Li₃Be¹²⁺ as an irregular planar cluster: a lower bound from the local energy, built term by term

An electron moves around these fixed nuclei, with positions (x, y, z) in bohr:
  1: charge 4 at (−0.6, 0.03, 0)
  2: charge 3 at (0.07, −0.17, 0)
  3: charge 3 at (0.64, 0.49, 0)
  4: charge 3 at (0.73, −0.4, 0)
E is the ground-state energy. In atomic units, without the constant repulsion between the nuclei, H = −∇²/2 + V, where V is the sum over the nuclei of −(charge)/(distance from the nucleus). Write Δ for ∇².
A variational calculation with many Gaussians gives E ≈ −18.58 (computed). The task is to prove a lower bound without a basis set.

Terms that are alike share a coefficient, and are written as sums:
  Σ is over all the nuclei
  Σ_A is over nucleus 1
  Σ_B is over nucleus 2
  Σ_C is over nucleus 3
  Σ_D is over nucleus 4
  Σ_K is over the pair (1, 2), 0.70 apart
  Σ_M is over the pair (2, 3), 0.87 apart
  Σ_N is over the pair (3, 4), 0.89 apart
Inside a sum, a is the electron's distance from the first nucleus and b from the second. So |∇a| = 1 and Δa = 2/a, and c = ∇a·∇b is the cosine of the angle between the directions to the two nuclei. Also r² = x² + y² + z².

The local energy of φ = exp(−S) is
  W = Hφ/φ = V + ΔS/2 − |∇S|²/2.
For any state ψ, integration by parts gives ⟨ψ|H − W|ψ⟩ = ∫|∇ψ − ψ∇φ/φ|²/2 ≥ 0, so E ≥ inf W (Barta's inequality). Here S must be finite inside the region. It may have cusps, but no kink across a surface, which would add a delta function to W. W is concave in the coefficients of S, so optimizing them is a convex problem with one constraint for each configuration, and only a few constraints are active. Adding a multiple of f to S changes W at the rate Δf/2 − ∇S·∇f. It can raise the best bound by at most its coefficient times the sum of these rates, weighted by the active constraints' Lagrange multipliers. Limits are for ε → 0⁺. Where W diverges, the constraint is that its leading coefficient is not negative, and the rates are those of that coefficient. The rates use the printed coefficients. Multipliers and optimized values are only computed. The multipliers add up to 1, apart from those where W diverges, and negligible ones are left out. “Proved” means that W ≥ the bound was verified for all configurations by interval arithmetic on boxes, with 1/r as a coordinate far away, and with each pole bounded through its coefficient. Proved bounds are rounded down, and the gaps and their percentages come from the bounds and E as printed.

Start with S = α Σ_A(a) + β Σ_B(a) + γ Σ_C(a) + δ Σ_D(a), a product of orbitals on all the nuclei. W's poles at the nuclei must not be negative, so α ≥ 4, β ≥ 3, γ ≥ 3 and δ ≥ 3. But far away all the ∇a are parallel, so |∇S|² tends to at least 169, and the best bound is only −169/2. S needs each cusp only near its own nucleus.

Each new term comes from a scan of simple ones, with additive constants sized from the variational calculation. Every candidate in turn is added, with all the coefficients roughly optimized, and one is picked by how close its bound comes to the computed E, with a penalty for a long formula. The other candidates shown are sampled afterwards, favouring those that gain, but leaving out any that beat it or nearly tie. Pairs of the candidates shown are tried too, though some may be skipped. A pair is kept only if it looks clearly better than those tried that include the term picked and have no tiny coefficient. The search also tries dropping a term that it added earlier. These tries are reported only when they are adopted.

Round 1. About 420 candidates are tried for a term ηf, including these:
  f = ln(Σ_A(exp(−3a)) + Σ_B(exp(−3a)) + Σ_C(exp(−3a)) + 30 Σ_D(exp(−3a))).
  f = ln(Σ(1/(1 + a))), for which, with m for the sum, ∇m = Σ((−1/(1 + a)²)∇a), Δm = Σ(2/(1 + a)³ − 2/(a(1 + a)²)) and Δf = Δm/m − |∇m|²/m².
  f = Σ_K(ab/(a + b)), Δf = Σ_K(2a/(b(a + b)) + 2b/(a(a + b)) + 2c/(a + b) − 2a(2 + c)/(a + b)² − 2b(2 + c)/(a + b)² + 4ab(1 + c)/(a + b)³).
  f = Σ_K(b/(0.3 + a)), Δf = Σ_K(2/(b(0.3 + a)) − 2b/(a(0.3 + a)²) − 2c/(0.3 + a)² + 2b/(0.3 + a)³).
  f = (x³ − 3xy²)/(0.05 + r²)³, Δf = −54x³/(0.05 + r²)⁴ + 162xy²/(0.05 + r²)⁴ + 48r²x³/(0.05 + r²)⁵ − 144r²xy²/(0.05 + r²)⁵.
  f = Σ_D(ln(1 + a)), Δf = Σ_D(2/(a(1 + a)) − 1/(1 + a)²).
  f = ln(Σ_A(exp(−3a)) + Σ_B(exp(−3a)) + Σ_C(exp(−3a)) + 0.5 Σ_D(exp(−3a))).
With all the coefficients optimized again:
  f | best η | bound
  ln(Σ_A(exp(−3a)) + Σ_B(exp(−3a)) + Σ_C(exp(−3a)) + 30 Σ_D(exp(−3a))) | −2.6 | −24.8
  ln(Σ(1/(1 + a))) | −12 | −21.6
  Σ_K(ab/(a + b)) | 9.2 | −40.2
  Σ_K(b/(0.3 + a)) | −1.5 | −67.6
  (x³ − 3xy²)/(0.05 + r²)³ | no gain (meaning under about 1% of what is left to gain)
  Σ_D(ln(1 + a)) | 2.0 | −71.3
  ln(Σ_A(exp(−3a)) + Σ_B(exp(−3a)) + Σ_C(exp(−3a)) + 0.5 Σ_D(exp(−3a))) | −1.3 | −19.4
Keep ln(Σ_A(exp(−3a)) + Σ_B(exp(−3a)) + Σ_C(exp(−3a)) + 0.5 Σ_D(exp(−3a))), so that S = α Σ_A(a) + β Σ_B(a) + γ Σ_C(a) + δ Σ_D(a) + η ln(Σ_A(exp(−3a)) + Σ_B(exp(−3a)) + Σ_C(exp(−3a)) + 0.5 Σ_D(exp(−3a))).
With η = −1.35, δ = 0.5, γ = 0.27, β = −0.2 and α = 0.63, E ≥ −19.43 is proved, which leaves a gap of 0.85 to the computed E.
At the optimum, the active constraints are:
  (1) (0.14, −0.11, 0.24), 0.26 from nucleus 2: multiplier 0.85
  (2) (−0.75, 0.01, 0), 0.15 from nucleus 1: multiplier 0.15

Round 2. About 400 candidates are tried for a term ζf, including these:
  f = ln(30 Σ_A(exp(−8a)) + Σ_B(exp(−8a)) + Σ_C(exp(−8a)) + Σ_D(exp(−8a))).
  f = Σ_M(ln(0.05 + (a − b)²)), Δf = Σ_M(4(a − b)/(a(0.05 + (a − b)²)) − 4(a − b)/(b(0.05 + (a − b)²)) + 4(1 − c)/(0.05 + (a − b)²) + 8(a − b)²(c − 1)/(0.05 + (a − b)²)²).
  f = Σ_M(ln(0.5 + (a − b)²)), Δf = Σ_M(4(a − b)/(a(0.5 + (a − b)²)) − 4(a − b)/(b(0.5 + (a − b)²)) + 4(1 − c)/(0.5 + (a − b)²) + 8(a − b)²(c − 1)/(0.5 + (a − b)²)²).
  f = Σ_M((a − b)²), Δf = Σ_M(12 − 4a/b − 4b/a − 4c).
  f = Σ_B(ln(1 + a)), Δf = Σ_B(2/(a(1 + a)) − 1/(1 + a)²).
  f = Σ_N(1/(a + b)), Δf = Σ_N(−2/(a(a + b)²) − 2/(b(a + b)²) + 4(1 + c)/(a + b)³).
With all the coefficients optimized again:
  f | rates at (1), (2) | weighted sum | best ζ | bound
  ln(30 Σ_A(exp(−8a)) + Σ_B(exp(−8a)) + Σ_C(exp(−8a)) + Σ_D(exp(−8a))) | 4.5, −11 | 2.2 | 0.025 | −19.37
  Σ_M(ln(0.05 + (a − b)²)) | −4.2, −2.2 | −3.9 | −0.0086 | −19.38
  Σ_M(ln(0.5 + (a − b)²)) | 0.64, −0.80 | 0.42 | 0.19 | −19.33
  Σ_M((a − b)²) | 2.2, −0.46 | 1.8 | 0.16 | −19.23
  Σ_B(ln(1 + a)) | 0.27, −2.2 | −0.10 | −0.62 | −19.36
  Σ_N(1/(a + b)) | 0.090, 1.1 | 0.24 | no gain
Keep Σ_M((a − b)²), so that S = α Σ_A(a) + β Σ_B(a) + γ Σ_C(a) + δ Σ_D(a) + η ln(Σ_A(exp(−3a)) + Σ_B(exp(−3a)) + Σ_C(exp(−3a)) + 0.5 Σ_D(exp(−3a))) + ζ Σ_M((a − b)²).
With ζ = 0.16, η = −1.34, δ = 0.5, γ = −0.07, β = 0.12 and α = 0.6, E ≥ −19.25 is proved, which leaves a gap of 0.67.
At the optimum, the active constraints are:
  (1) (0.23, −0.01, 0.25), 0.34 from nucleus 2: multiplier 0.53
  (2) (−0.05, −0.32, 0), 0.19 from nucleus 2: multiplier 0.29
  (3) (0.94, −0.22, 0), 0.28 from nucleus 4: multiplier 0.1
  (4) (−0.72, 0.05, 0), 0.12 from nucleus 1: multiplier 0.08

Round 3. About 400 candidates are tried for a term κf, including these:
  f = ln(Σ_A(exp(−4a)) + 10 Σ_B(exp(−4a)) + Σ_C(exp(−4a)) + Σ_D(exp(−4a))).
  f = Σ_N(a/(1 + b)), Δf = Σ_N(2/(a(1 + b)) − 2a/(b(1 + b)²) − 2c/(1 + b)² + 2a/(1 + b)³).
  f = Σ_B(ln(1 + a)).
  f = Σ_B(ln(0.5 + a²)), Δf = Σ_B(6/(0.5 + a²) − 4a²/(0.5 + a²)²).
  f = ln(Σ_A(exp(−8a)) + Σ_B(exp(−8a)) + Σ_C(exp(−8a)) + 0.2 Σ_D(exp(−8a))).
  f = Σ_M(1/(0.5 + ab)), Δf = Σ_M(−2a/(b(0.5 + ab)²) − 2b/(a(0.5 + ab)²) − 2c/(0.5 + ab)² + 2a²/(0.5 + ab)³ + 2b²/(0.5 + ab)³ + 4abc/(0.5 + ab)³).
  f = Σ_M(a/(1 + b)), Δf = Σ_M(2/(a(1 + b)) − 2a/(b(1 + b)²) − 2c/(1 + b)² + 2a/(1 + b)³).
With all the coefficients optimized again:
  f | rates at (1), (2), (3), (4) | weighted sum | best κ | bound
  ln(Σ_A(exp(−4a)) + 10 Σ_B(exp(−4a)) + Σ_C(exp(−4a)) + Σ_D(exp(−4a))) | 0.42, −6.9, 6.6, −1.6 | −1.2 | −0.14 | −19.10
  Σ_N(a/(1 + b)) | 0.98, −1.3, 0.87, −0.57 | 0.18 | 0.34 | −19.19
  Σ_B(ln(1 + a)) | −0.24, 1.2, −1.6, −2.3 | −0.12 | −0.64 | −19.19
  Σ_B(ln(0.5 + a²)) | 1.1, 2.9, −4.0, −5.6 | 0.58 | 0.13 | −19.18
  ln(Σ_A(exp(−8a)) + Σ_B(exp(−8a)) + Σ_C(exp(−8a)) + 0.2 Σ_D(exp(−8a))) | 4.0, −13, 6.7, −24 | −2.9 | −0.010 | −19.21
  Σ_M(1/(0.5 + ab)) | 0.58, −0.50, 2.1, 3.8 | 0.68 | 0.072 | −19.21
  Σ_M(a/(1 + b)) | 0.0217, 0.785, −1.67, −1.15 | −0.020 | no gain
Keep ln(Σ_A(exp(−4a)) + 10 Σ_B(exp(−4a)) + Σ_C(exp(−4a)) + Σ_D(exp(−4a))), so that S = α Σ_A(a) + β Σ_B(a) + γ Σ_C(a) + δ Σ_D(a) + η ln(Σ_A(exp(−3a)) + Σ_B(exp(−3a)) + Σ_C(exp(−3a)) + 0.5 Σ_D(exp(−3a))) + ζ Σ_M((a − b)²) + κ ln(Σ_A(exp(−4a)) + 10 Σ_B(exp(−4a)) + Σ_C(exp(−4a)) + Σ_D(exp(−4a))).
With κ = −0.14, ζ = 0.16, η = −1.22, δ = 0.57, γ = −0.06, β = −0.18 and α = 0.65, E ≥ −19.12 is proved, which leaves a gap of 0.54.

So far, S = 0.65 Σ_A(a) − 0.18 Σ_B(a) − 0.06 Σ_C(a) + 0.57 Σ_D(a) − 1.22 ln(Σ_A(exp(−3a)) + Σ_B(exp(−3a)) + Σ_C(exp(−3a)) + 0.5 Σ_D(exp(−3a))) + 0.16 Σ_M((a − b)²) − 0.14 ln(Σ_A(exp(−4a)) + 10 Σ_B(exp(−4a)) + Σ_C(exp(−4a)) + Σ_D(exp(−4a)))
gives E ≥ −19.12. The gap is 2.9% of the binding energy, −E.

The search went further. Those steps are left out, as each gained little or was not proved, but they did lead to a better bound. The best one proved is E ≥ −18.99, which leaves a gap of 0.41, and comes from
  S = 0.68 Σ_A(a) − 0.14 Σ_B(a) + 0.009 Σ_C(a) + 0.67 Σ_D(a) − 1.21 ln(Σ_A(exp(−3a)) + Σ_B(exp(−3a)) + Σ_C(exp(−3a)) + 0.5 Σ_D(exp(−3a))) + 0.24 Σ_M((a − b)²) − 0.14 ln(Σ_A(exp(−4a)) + 10 Σ_B(exp(−4a)) + Σ_C(exp(−4a)) + Σ_D(exp(−4a))) − 0.5 Σ_N(ab/(0.3 + a + b)) − 0.06 Σ_M((a − b)⁴).